How small can Er²³⁺ be?

Er²³⁺ (rhodium-like erbium) has 45 electrons and a fixed nucleus, with H = Σᵢ(−½∇ᵢ² − 68/rᵢ) + W (continuum, nonrelativistic, atomic units), where W sums 1/rᵢⱼ over 990 pairs. What do bounds on energies prove about ⟨Σrᵢ⟩, ⟨Σrᵢ²⟩ and ⟨Σ1/rᵢ²⟩ in an exact ground state, of energy E?

Bounds are rounded outwards (lower ones down, upper ones up), as are the two percentages that pin ⟨Σ1/rᵢ²⟩. The gap and percentages come from the printed numbers.

The Hartree–Fock determinant [Kr] 4d⁹ ²D gives E ≤ −12282. So for an observable A and any number t, a lower bound L on H + tA gives, in the ground state, t⟨A⟩ ≥ L − E ≥ L + 12282. Smearing the 45 electrons to Gaussians of width s lowers their repulsion, and their difference from a screening charge (charges q shaped like exp(−r²/a²)) has a positive Coulomb energy. Dropping that square gives Onsager's inequality W ≥ Σᵢu(rᵢ) − D, with u(r) = maxₛ[Σq erf(r/√(a² + s²))/r − 1/(√(2π)s)] and D = ΣΣqq′/√(π(a² + a′²)). That leaves independent electrons, whose lowest levels we add up. At t = 0, (q, a) = (1.6, 0.021), (5.9, 0.061), (16.3, 0.16), (21.1, 0.43) gives D ≤ 3590.81 (the unrounded sum of self-energies near 48.6, 228, 662, 413 and cross terms near 165, 182, 88.5, 634, 323, 846). At a few radii, with one term for each Gaussian and the smeared electron's self-energy last, adding the terms as rounded:

r | best s | u(r) | screened charge 68 − ru
0.01 | 0.015 | 67 + 105 + 114 + 55 − 27 = 314 | 64.9
0.02 | 0.017 | 56 + 102 + 114 + 55 − 23 = 304 | 61.9
0.05 | 0.026 | 30.9 + 84.2 + 110.0 + 55.0 − 15.3 = 264.8 | 54.8
0.1 | 0.041 | 16.0 + 55.8 + 99.1 + 54.2 − 9.7 = 215.4 | 46.5
0.2 | 0.068 | 8.0 + 29.4 + 73.0 + 51.1 − 5.9 = 155.6 | 36.9
0.5 | 0.17 | 3.20 + 11.80 + 32.52 + 36.87 − 2.35 = 82.04 | 27.0
1 | 0.38 | 1.60 + 5.90 + 16.29 + 20.81 − 1.05 = 43.55 | 24.5

Lower bounds on the filled levels of −½∇² − 68/r + u are 1s² −2011.98, 2s² −350.93, 2p⁶ −337.55, 3s² −100.26, 3p⁶ −94.01, 3d¹⁰ −82.06, 4s² −38.95, 4p⁶ −36.29, 4d⁹ −31.41, so E ≥ −8914.63 − 3590.81 ≥ −12506. That gap, 224 or 1.8% of the upper bound's size, gets divided by t, so t can't be small, while a large t distorts the atom.

The virial theorem puts the kinetic energy at T ≤ 12506. Hardy's inequality gives ⟨Σ1/rᵢ²⟩ ≤ 8T ≤ 100048. Filling oscillator shells, 2 × 1.5 + 6 × 2.5 + 12 × 3.5 + 20 × 4.5 + 5 × 5.5 = 177.5, gives ⟨Σrᵢ²⟩ ≥ 177.5²/2T ≥ 1.25. Filling hydrogenic ones gives ⟨Σ1/rᵢ⟩ ≤ 2√((2/2 + 8/8 + 18/18 + 17/32)T) ≤ 421, so ⟨Σrᵢ⟩ ≥ 45²/421 ≥ 4.8. Adding tA to the one-electron potential, and refitting the screening, gives, around the best t:

A | t | L | ⟨A⟩
Σ1/rᵢ² | −0.015 | −12893 | ≤ 40734
Σ1/rᵢ² | −0.03 | −13340 | ≤ 35267
Σ1/rᵢ² | −0.07 | −15033 | ≤ 39300
Σ1/rᵢ² | 0.03 | −11863 | ≥ 13966
Σ1/rᵢ² | 0.07 | −11188 | ≥ 15628
Σ1/rᵢ² | 0.15 | −10197 | ≥ 13900
Σrᵢ | 100 | −11320 | ≥ 9.6
Σrᵢ | 200 | −10264 | ≥ 10.0
Σrᵢ | 500 | −7604 | ≥ 9.3
Σrᵢ² | 150 | −11842 | ≥ 2.93
Σrᵢ² | 300 | −11348 | ≥ 3.11
Σrᵢ² | 700 | −10391 | ≥ 2.70

With the term 300r², (q, a) = (1.4, 0.02), (5.2, 0.055), (13.3, 0.15), (25, 0.27) gives D ≤ 4289.78 and, per electron, the lower bounds 1s² −1987.76, 2s² −325.38, 2p⁶ −312.45, 3s² −65.74, 3p⁶ −60.38, 3d¹⁰ −50.75, 4s² 24.86, 4p⁶ 26.27, 4f⁹ 26.30, so H + tA ≥ −7058.20 − 4289.78 ≥ −11348. Hence ⟨Σrᵢ²⟩ ≥ (−11348 + 12282)/300 ≥ 3.11. Compared with t = 0, this filling has 9 more in 4f, with 9 fewer in 4d.

With the term 200r, (q, a) = (1.4, 0.02), (5.4, 0.055), (14.2, 0.14), (23.8, 0.29) gives D ≤ 4288.91 and, per electron, the lower bounds 1s² −1977.68, 2s² −307.75, 2p⁶ −296.12, 3s² −39.15, 3p⁶ −34.47, 3d¹⁰ −26.38, 4s² 51.94, 4p⁶ 53.45, 4d⁹ 55.29, so H + tA ≥ −5974.31 − 4288.91 ≥ −10264. Hence ⟨Σrᵢ⟩ ≥ (−10264 + 12282)/200 ≥ 10.0.

The term −0.03/r² lowers the effective l of s states to √(¼ − 0.06) − ½ = −0.064. Then (q, a) = (1.6, 0.019), (5.3, 0.058), (16.3, 0.15), (21.7, 0.43) gives D ≤ 3614.54 and, per electron, the lower bounds 1s² −2331.49, 2s² −383.82, 2p⁶ −346.43, 3s² −107.76, 3p⁶ −96.24, 3d¹⁰ −83.21, 4s² −41.16, 4p⁶ −37.00, 4d⁹ −31.83, so H + tA ≥ −9725.05 − 3614.54 ≥ −13340. Hence ⟨Σ1/rᵢ²⟩ ≤ (−13340 + 12282)/(−0.03) ≤ 35267.

For comparison, per electron in the determinant's (not canonical) orbitals:

subshell | ⟨1/r²⟩ | ⟨r⟩ | ⟨r²⟩
1s | 9125 | 0.0223 | 0.000664
2s | 1005 | 0.0945 | 0.0105
2p | 335 | 0.0801 | 0.00778
3s | 222 | 0.241 | 0.0661
3p | 73.9 | 0.231 | 0.0616
3d | 42.3 | 0.204 | 0.0486
4s | 61.2 | 0.511 | 0.293
4p | 20.3 | 0.515 | 0.299
4d | 11.2 | 0.517 | 0.306
sum over all 45 | 23925 | 13.4 | 6.19

So ⟨Σ1/rᵢ²⟩, of which 1s supplies 76%, is pinned between 65% and 148% of the determinant's value. The bound on ⟨Σrᵢ⟩ reaches 75% (from T alone, 36%), and that on ⟨Σrᵢ²⟩, of which 4d supplies 44%, reaches 50% (from T alone, 20%). Neither gets an upper bound, since for t < 0 the energy is unbounded below.